Moment hierarchy for the transverse-field Ising ferromagnet on the doubled CdSO₄ net, J = (−1, −1, −1), h = 3.5

Spins 1/2 with Pauli matrices X, Y, Z sit on the infinite doubled CdSO₄ net (two copies, or layers, joined site by site). Its 3D cell has four sites (A1 to A4), and A1(1,0,0) is A1 shifted by (1,0,0) cells. Each cell's ten bonds form three symmetry classes:
class 1, J₁ = −1: A1–A1(1,0,0), A2–A2(0,1,0), A3–A3(0,1,0), A4–A4(1,0,0) (in a layer, making chains)
class 2, J₂ = −1: A1–A2, A1–A2(0,0,1), A3–A4, A3–A4(0,0,−1) (in a layer, making chains)
class 3, J₃ = −1: A1–A4, A2–A3 (rungs, making dimers)
H = Σ J ZᵢZⱼ − h Σ Xᵢ counts each bond once, with h = 3.5. Bound the ground-state energy per site, e.

Bounds and proved ranges are rounded outwards (lower ends down, upper ends up). Gaps and percentages come from the printed numbers.

Let z₁, z₂, z₃ be the means of ⟨ZZ⟩ over each class and x that of ⟨X⟩ over the sites. Then e = −z₁ − z₂ − 0.5 z₃ − 3.5 x. A site's X term anticommutes with its half of its bonds, of norm 2.5. Their squares add, so e ≥ −√(3.5² + 2.5²) ≥ −4.3012.

Any state bounds e from above. These repeat a unit along the given cell vectors, perhaps with commuting or disjoint gates on top, so that interval arithmetic can evaluate them on the infinite lattice.
optimized unit | repeated by | e ≤
four unentangled spins | (1,0,0) (0,1,0) (0,0,1) | −3.725 + 10⁻⁶
four spins with 10 commuting gates exp(−iθSᶻSᶻ), one a bond, in local axes | (1,0,0) (0,1,0) (0,0,1) | −3.7634
one 16-site cluster | (2,−1,0) (1,0,1) (0,2,0) | −3.7477
one 16-site cluster joined by four 4-site gates | (2,−1,0) (1,0,1) (0,2,0) | −3.7611

The matrix ⟨P†Q⟩ over any list of operators is positive semidefinite in every state. A ground state averaged over symmetries keeps its energy, so entries can be equated under translations and 32 point operations, and many vanish or coincide by spin symmetries and time reversal. Optimizing over the remaining entries, or moments, is a semidefinite program, whose dual certificate is verified in interval arithmetic. The list is centred on A1, with 1 included, and reach is the sum of an operator's sites' distances from the centre, in bonds. For example, with A1, A1(1,0,0), A2, A4 as sites 0 to 3, the matrix's real part includes
P \ Q | Z₀ | Z₁ | Z₂ | Z₃ | iY₀
Z₀ | 1 | z₁ | z₂ | z₃ | x
Z₁ | z₁ | 1 | ⟨Z₁Z₂⟩ | ⟨Z₁Z₃⟩ | 0
Z₂ | z₂ | ⟨Z₁Z₂⟩ | 1 | ⟨Z₂Z₃⟩ | 0
Z₃ | z₃ | ⟨Z₁Z₃⟩ | ⟨Z₂Z₃⟩ | 1 | 0
iY₀ | x | 0 | 0 | 0 | 1

rung | operators added (how many) | moments | e ≥ | relative gap to −3.7634 | uncertified z₁, z₂, z₃, x | seconds
1 | X, Y, Z to reach 1 (18); H's own bond strings to reach 1 (5) | 33 | −3.9236 | 4.3% | 0.49, 0.49, 0.49, 0.77 | <0.1
2 | other Pauli strings on bonds to reach 1 (40) | 56 | −3.8933 | 3.5% | 0.45, 0.45, 0.45, 0.79 | <0.1
3 | products of spins two steps apart to reach 2 (234) | 1256 | −3.7933 | 0.79% | 0.44, 0.44, 0.44, 0.77 | 1
4 | X, Y, Z to reach 2 (66); H's own bond strings to reach 5 (85); three-spin products to reach 2 (270) | 3814 | −3.7882 | 0.66% | 0.43, 0.43, 0.43, 0.77 | 18
Three-spin products live on connected triples.

Starting from rung 3's −3.7933, each group of operators is either dropped or extended by one shell, and the extensions' gains were used to choose rung 4:
operators | e ≥ if dropped | next reach (how many) | moments | e ≥ if extended
X, Y, Z | −3.7970 | 2 (66) | 1400 | −3.7926
H's own bond strings | −3.7938 | 3 (25) | 1533 | −3.7925
other Pauli strings on bonds | −3.7999 | 3 (200) | 3081 | −3.7883
products of spins two steps apart | −3.8933 | not run | – | –
three-spin products | absent | 2 (270) | 1510 | −3.7899
Dropping products of spins two steps apart costs most, 0.1 or 334% of that rung's gap. Of the extensions that were run, that of other Pauli strings on bonds gains most, 0.005 or 17% of that rung's gap.

Rung 4 raises the −4.3012 found by hand to −3.7882, with a separate certificate that isn't printed. So −3.7882 ≤ e ≤ −3.7634, which is 0.0384 to 0.0632 below the unentangled state's −3.725. Quantum Monte Carlo on 1024 sites at temperature 1/10 gives an uncertified −3.7659 ± 0.0010. Minimizing and maximizing a mean under rung 3 and e ≤ −3.7634 bounds it too.
symmetry-averaged mean | rung 4, uncertified | best trial state | proved range
z₁ | 0.431 | 0.462 | 0.252 to 0.599
z₂ | 0.431 | 0.462 | 0.252 to 0.599
z₃ | 0.433 | 0.462 | not run
x | 0.774 | 0.745 | 0.650 to 0.888
ZZ on A1–A2(1,0,0) (2 steps) | 0.390 | not run | 0.187 to 0.576
ZZ on A1–A3 (2 steps) | 0.395 | not run | 0.189 to 0.581
ZZ on A1–A1(0,1,0) (3 steps) | 0.393 | not run | 0.110 to 0.595
ZZ on A1–A2(1,1,0) (3 steps) | 0.393 | not run | not run
ZZ on A1–A1(1,1,0) (4 steps) | 0.407 | not run | not run

At other values of h, rung 3 and a state with commuting gates, its repeating unit and angles chosen afresh for each row, give these bounds, beside the rung's uncertified means:
h | e ≥ | e ≤ | relative gap | z₁ | z₂ | z₃ | x | ZZ on A1–A2(1,0,0)
0.5 | −2.5251 | −2.5250 | 0.0040% | 0.99 | 0.99 | 0.99 | 0.10 | 0.99
1.5 | −2.7276 | −2.7262 | 0.051% | 0.91 | 0.91 | 0.91 | 0.31 | 0.91
2.5 | −3.1440 | −3.1348 | 0.29% | 0.73 | 0.73 | 0.73 | 0.53 | 0.72
4.5 | −4.6637 | −4.6337 | 0.65% | 0.18 | 0.18 | 0.18 | 0.94 | 0.10
5.5 | −5.6228 | −5.6107 | 0.22% | 0.11 | 0.11 | 0.11 | 0.97 | 0.04
7.5 | −7.5860 | −7.5821 | 0.051% | 0.07 | 0.07 | 0.07 | 0.99 | 0.01